Freezing one spin at a time: a lower bound for a 16-site piece of the square lattice in the attractive Hubbard model

The sites, with one orbital each, lie on a square grid:

             1   2
         3   4   5   6   7
         8       9      10
11  12  13      14  15  16

The 17 nearest-neighbour bonds are 1–2, 3–4–5–6–7, 11–12–13, 14–15–16, 1–4, 2–5, 3–8, 5–9, 7–10, 8–13, 9–14 and 10–16. The Hamiltonian is H = −Σ tᵢⱼhᵢⱼ + U Σ nᵢ↑nᵢ↓, where hᵢⱼ = Σσ (c†ᵢσ cⱼσ + h.c.) hops along a bond. The hopping tᵢⱼ is 0.5 on 1–2, and 1 on the other bonds, with U = −2.

We bound E₀, the lowest energy of this finite lattice model with 14 electrons, from below using only 16×16 matrices.

Bounds are rounded outwards (lower ones down, upper ones up), unless marked “about”. Gaps and percentages come from the printed numbers.

The one-electron levels are ±2.387, ±1.850, ±1.688, ±1.414, ±1.231, ±0.817, ±0.313 and 0 (twice), so 14 free electrons close a shell below a gap of 0.313. Minimizing the one-body part and the interaction separately gives about −33.40. From above, the best determinant found gives −25.853 and a matrix-product state of bond dimension 200 gives E₀ ≤ −26.888, a correlation energy of 1.035.

Every multiplet has a state with seven electrons of each spin. Write H = H↑ + H↓, where H↑ has the up spins' one-body terms and half of the interaction. The down electrons don't move in H↑ (a Falicov–Kimball model), so its minimum is found by freezing them on seven sites, lowering those by 1, and filling the lowest seven levels. H↓ has the same minimum. There are 11,440 patterns, in 6,343 symmetry classes, and all were bounded in interval arithmetic in 0.3 s. These are the lowest eight and the highest two. A bond is cut if just one of its ends holds a frozen electron.

frozen on | equivalent patterns | bonds cut | moving electrons there | energy ≥
{4, 5, 7, 8, 12, 14, 16} | 1 | 15 | 4.85 | −13.8716
{1, 5, 7, 8, 12, 14, 16} | 1 | 16 | 4.88 | −13.8367
{2, 4, 7, 8, 12, 14, 16} | 1 | 15 | 4.74 | −13.8005
{1, 3, 5, 7, 12, 14, 16} | 1 | 16 | 4.88 | −13.7969
{4, 6, 8, 9, 10, 12, 15} | 1 | 15 | 4.91 | −13.7774
{2, 4, 7, 8, 9, 12, 16} | 2 | 15 | 4.73 | −13.7668
{4, 5, 7, 8, 11, 14, 16} | 1 | 14 | 4.75 | −13.7625
{3, 5, 7, 11, 13, 14, 16} | 1 | 15 | 4.81 | −13.7566
{1, 4, 6, 7, 9, 13, 14} | 1 | 9 | 3.87 | −13.0373
{2, 5, 6, 7, 10, 15, 16} | 2 | 4 | 3.96 | −13.0081

With {4, 5, 7, 8, 12, 14, 16} frozen, the filled levels are −3.039, −2.415, −2.270, −2, −1.775, −1.425 and −0.948, and the next is −0.223. Before rounding, the filled levels add up to the table's first energy, so E₀ ≥ 2×(−13.8716) = −27.7432. That closes 87% of the distance from −33.40 to the upper bound and leaves 83% of the correlation energy.

Nothing yet makes the frozen and the moving electrons share one density, as the two spins do at Sᶻ = 0 in any multiplet. Adding Σ wᵢ(nᵢ↑ − nᵢ↓) to H↑ and subtracting it from H↓ leaves H unchanged, and keeps the halves mirror images. A moving electron now pays wᵢ and a frozen one −wᵢ. The table gives mean densities per spin and site for the pattern above, each rounded on its own, and tuned values of w, with w₁ = 0.

equivalent sites | frozen | moving | trial state | w
1 | 0 | 0.20 | 0.25 | 0
2 | 0 | 0.17 | 0.50 | 0.06
3 | 0 | 0.28 | 0.40 | −0.15
4 | 1 | 0.66 | 0.55 | −0.16
5 | 1 | 0.65 | 0.47 | −0.17
6, 9 | 0 | 0.25 | 0.36 | −0.12
7, 14 | 1 | 0.71 | 0.51 | −0.21
8 | 1 | 0.70 | 0.54 | −0.24
10, 15 | 0 | 0.26 | 0.35 | −0.18
11 | 0 | 0.21 | 0.40 | −0.16
12 | 1 | 0.68 | 0.53 | −0.32
13 | 0 | 0.26 | 0.40 | −0.16
16 | 1 | 0.72 | 0.52 | −0.23

lowest patterns now | bonds cut | filled levels' sum ≥ | Σw over the pattern | energy ≥
{3, 5, 7, 11, 13, 14, 16} | 15 | −15.0132 | −1.29 | −13.7232
{2, 4, 7, 9, 11, 13, 16} | 14 | −14.7027 | −0.98 | −13.7227
{1, 3, 5, 7, 13, 14, 16} | 16 | −14.8514 | −1.13 | −13.7214
{1, 5, 7, 8, 12, 14, 16} | 16 | −15.1009 | −1.38 | −13.7209
{1, 3, 5, 7, 12, 14, 16} | 16 | −15.0105 | −1.29 | −13.7205
{2, 3, 7, 9, 11, 13, 16} | 13 | −14.6905 | −0.97 | −13.7205

So E₀ ≥ 2×(−13.7232) = −27.4464, and the gap shrinks by 35%, to 54% of the correlation energy. For other U and electron numbers N the same steps give:

U | N | a lowest pattern at w = 0 | bonds cut | E₀ ≥ | with tuned w | E₀ ≤ (determinant)
−4 | 14 | {4, 5, 7, 8, 12, 14, 16} | 15 | −38.298 | −38.023 | −35.116
0.5 | 14 | {1, 6, 9, 10, 11, 13, 15} | 13 | −18.121 | −17.970 | −17.846
2 | 14 | {1, 2, 6, 9, 10, 11, 15} | 11 | −15.200 | −14.789 | −13.306
4 | 14 | {1, 2, 6, 9, 10, 11, 15} | 11 | −12.798 | −12.169 | −9.108
8 | 14 | {1, 2, 3, 7, 11, 14, 16} | 11 | −10.306 | −9.681 | −6.044
16 | 14 | {1, 2, 3, 7, 10, 11, 13} | 9 | −8.560 | −8.117 | −4.792
−2 | 8 | {5, 10, 13, 14} | 10 | −18.262 | −17.964 | −17.066
−2 | 10 | {3, 5, 10, 12, 14} | 12 | −22.008 | −21.696 | −20.608
−2 | 12 | {4, 5, 8, 10, 12, 14} | 13 | −25.059 | −24.797 | −23.577
−2 | 16 | {2, 4, 6, 8, 9, 10, 12, 15} | 17 | −29.984 | −29.984 | −28.062
−2 | 18 | {1, 2, 3, 6, 9, 10, 11, 13, 15} | 15 | −31.744 | −31.447 | −29.853
−2 | 20 | {1, 2, 3, 6, 9, 10, 11, 13, 14, 16} | 13 | −33.059 | −32.797 | −31.577